Rotating before bounding: eight Pauli strings on four qubits

Each site has a spin ½ with Pauli matrices X, Y, Z, and a string is a product of these. Enclose the lowest eigenvalue E₀ of
  (a) H = −Y₁ − X₃ + X₁Z₂ + Y₁Y₂ − Z₂X₄ + Y₂X₄ + Z₁Z₃Z₄ − X₂Z₃Y₄
  (b) H = 2Y₁ − 4X₃ − 4X₁Z₂ − 3Y₁Y₂ + Z₂X₄ − 4Y₂X₄ − 2Z₁Z₃Z₄ − 3X₂Z₃Y₄

Bounds, including intermediate ones, are rounded outwards (lower ones down, upper ones up). Percentages come from the rounded numbers as printed.

(a) A sum Σ aP of mutually anticommuting strings squares to Σ a², so it is at least −√(Σ a²). Splitting the terms into such groups,
  X₁Z₂ + Y₂X₄ ≥ −√(1 + 1) = −√2
  Y₁Y₂ − Z₂X₄ ≥ −√(1 + 1) = −√2
  −X₃ + Z₁Z₃Z₄ − X₂Z₃Y₄ ≥ −√(1 + 1 + 1) = −√3
  −Y₁ ≥ −1
and E₀ ≥ −1 − 2√2 − √3 ≥ −5.5605.

A unitary U = exp(iθG/2) keeps the spectrum but changes this bound, so G and θ can be chosen to improve it. A string P that anticommutes with G becomes U†PU = cP + i·sPG, where c = cos θ and s = sin θ. G = X₂ with c = 0.6, s = 0.8 sends
  X₁Z₂ → 0.6X₁Z₂ − 0.8X₁Y₂, Y₁Y₂ → 0.6Y₁Y₂ + 0.8Y₁Z₂, −Z₂X₄ → −0.6Z₂X₄ + 0.8Y₂X₄, Y₂X₄ → 0.6Y₂X₄ + 0.8Z₂X₄
and gives H′ = −Y₁ − X₃ + 0.6X₁Z₂ − 0.8X₁Y₂ + 0.6Y₁Y₂ + 0.8Y₁Z₂ + 0.2Z₂X₄ + 1.4Y₂X₄ + Z₁Z₃Z₄ − X₂Z₃Y₄.
G = Y₁Z₂Z₃Y₄ with c = 0.96, s = 0.28 sends
  −X₃ → −0.96X₃ − 0.28Y₁Z₂Y₃Y₄, 0.6X₁Z₂ → 0.576X₁Z₂ − 0.168Z₁Z₃Y₄, 0.6Y₁Y₂ → 0.576Y₁Y₂ − 0.168X₂Z₃Y₄, 0.2Z₂X₄ → 0.192Z₂X₄ − 0.056Y₁Z₃Z₄, −X₂Z₃Y₄ → −0.96X₂Z₃Y₄ − 0.28Y₁Y₂
and gives H″ = −Y₁ − 0.96X₃ − 0.28Y₁Z₂Y₃Y₄ + 0.576X₁Z₂ − 0.168Z₁Z₃Y₄ − 0.8X₁Y₂ + 0.296Y₁Y₂ − 1.128X₂Z₃Y₄ + 0.8Y₁Z₂ + 0.192Z₂X₄ − 0.056Y₁Z₃Z₄ + 1.4Y₂X₄ + Z₁Z₃Z₄.

Grouping again,
  −Y₁ − 0.8X₁Y₂ ≥ −1.281
  0.576X₁Z₂ + 0.8Y₁Z₂ + 1.4Y₂X₄ + Z₁Z₃Z₄ − 0.168Z₁Z₃Y₄ ≥ −1.99
  0.296Y₁Y₂ + 0.192Z₂X₄ − 0.28Y₁Z₂Y₃Y₄ ≥ −0.451
  −0.96X₃ − 0.056Y₁Z₃Z₄ − 1.128X₂Z₃Y₄ ≥ −1.483
so E₀ ≥ −5.205.

For an upper bound, use the original H and start from the state with Y₁ = X₃ = X₄ = 1, Y₂ = −1. Apply U in turn for
  G = X₂, c₁ = 15/17, s₁ = 8/17
  G = X₂Y₃Y₄, c₂ = 15/17, s₂ = 8/17
  G = Z₁Z₂, c₃ = 12/13, s₃ = −5/13
  G = X₁Z₃Z₄, c₄ = 40/41, s₄ = 9/41
Only products of the fixed strings have nonzero means in the starting state, so ⟨Y₁⟩ = c₃c₄ = 480/533, ⟨X₃⟩ = c₂c₄ = 600/697, ⟨X₁Z₂⟩ = s₃ = −5/13, ⟨Y₁Y₂⟩ = −c₁c₂c₄ = −9000/11849, ⟨Z₂X₄⟩ = s₁c₄ = 320/697, ⟨Y₂X₄⟩ = −c₁c₃c₄ = −7200/9061, ⟨Z₁Z₃Z₄⟩ = −c₃s₄ = −108/533, ⟨X₂Z₃Y₄⟩ = s₂c₃c₄ = 3840/9061. This gives ⟨H⟩ = −480/533 − 600/697 − 5/13 − 9000/11849 − 320/697 − 7200/9061 − 108/533 − 3840/9061 ≤ −4.7857.

Hence −5.205 ≤ E₀ ≤ −4.7857, a gap of 8.8% of the trial energy's depth below the spectrum's mean (at 0). Numerically (uncertified) E₀ ≈ −4.8276, so the lower bound has 90% of the slack.

(b) Grouping the terms,
  −4X₁Z₂ − 4Y₂X₄ − 2Z₁Z₃Z₄ ≥ −√(16 + 16 + 4) = −6
  −3Y₁Y₂ + Z₂X₄ ≥ −√(9 + 1) = −√10
  −4X₃ − 3X₂Z₃Y₄ ≥ −√(16 + 9) = −5
  2Y₁ ≥ −2
and E₀ ≥ −13 − √10 ≥ −16.1623.

G = Z₁Z₂ with c = 0.96, s = 0.28 sends
  2Y₁ → 1.92Y₁ − 0.56X₁Z₂, −4X₁Z₂ → −3.84X₁Z₂ − 1.12Y₁, −4Y₂X₄ → −3.84Y₂X₄ + 1.12Z₁X₂X₄, −3X₂Z₃Y₄ → −2.88X₂Z₃Y₄ − 0.84Z₁Y₂Z₃Y₄
and gives H′ = 0.8Y₁ − 4.4X₁Z₂ − 4X₃ − 3Y₁Y₂ + Z₂X₄ − 3.84Y₂X₄ + 1.12Z₁X₂X₄ − 2Z₁Z₃Z₄ − 2.88X₂Z₃Y₄ − 0.84Z₁Y₂Z₃Y₄.

Grouping again,
  0.8Y₁ + 1.12Z₁X₂X₄ ≥ −1.377
  −4.4X₁Z₂ − 3.84Y₂X₄ − 2Z₁Z₃Z₄ ≥ −6.173
  −3Y₁Y₂ + Z₂X₄ ≥ −3.163
  −4X₃ − 2.88X₂Z₃Y₄ − 0.84Z₁Y₂Z₃Y₄ ≥ −5
so E₀ ≥ −15.713.

For an upper bound, use the original H and start from the state with Y₁ = Y₂ = X₄ = −1, X₃ = 1. Apply U in turn for
  G = Z₁Z₂, c₁ = 4/5, s₁ = −3/5
  G = X₂Y₃Y₄, c₂ = 24/25, s₂ = 7/25
Then ⟨Y₁⟩ = −c₁ = −4/5, ⟨X₃⟩ = ⟨Y₁Y₂⟩ = c₂ = 24/25, ⟨X₁Z₂⟩ = −s₁c₂ = 72/125, ⟨Z₂X₄⟩ = ⟨Z₁Z₃Z₄⟩ = 0, ⟨Y₂X₄⟩ = c₁ = 4/5, ⟨X₂Z₃Y₄⟩ = s₂ = 7/25. This gives ⟨H⟩ = 2·(−4/5) − 4·(24/25) − 4·(72/125) − 3·(24/25) − 4·(4/5) − 3·(7/25) = −14.664.

Hence −15.713 ≤ E₀ ≤ −14.664, a gap of 7.2% of the trial energy's depth below the spectrum's mean (at 0). Numerically E₀ ≈ −14.9616, so the lower bound has 72% of the slack.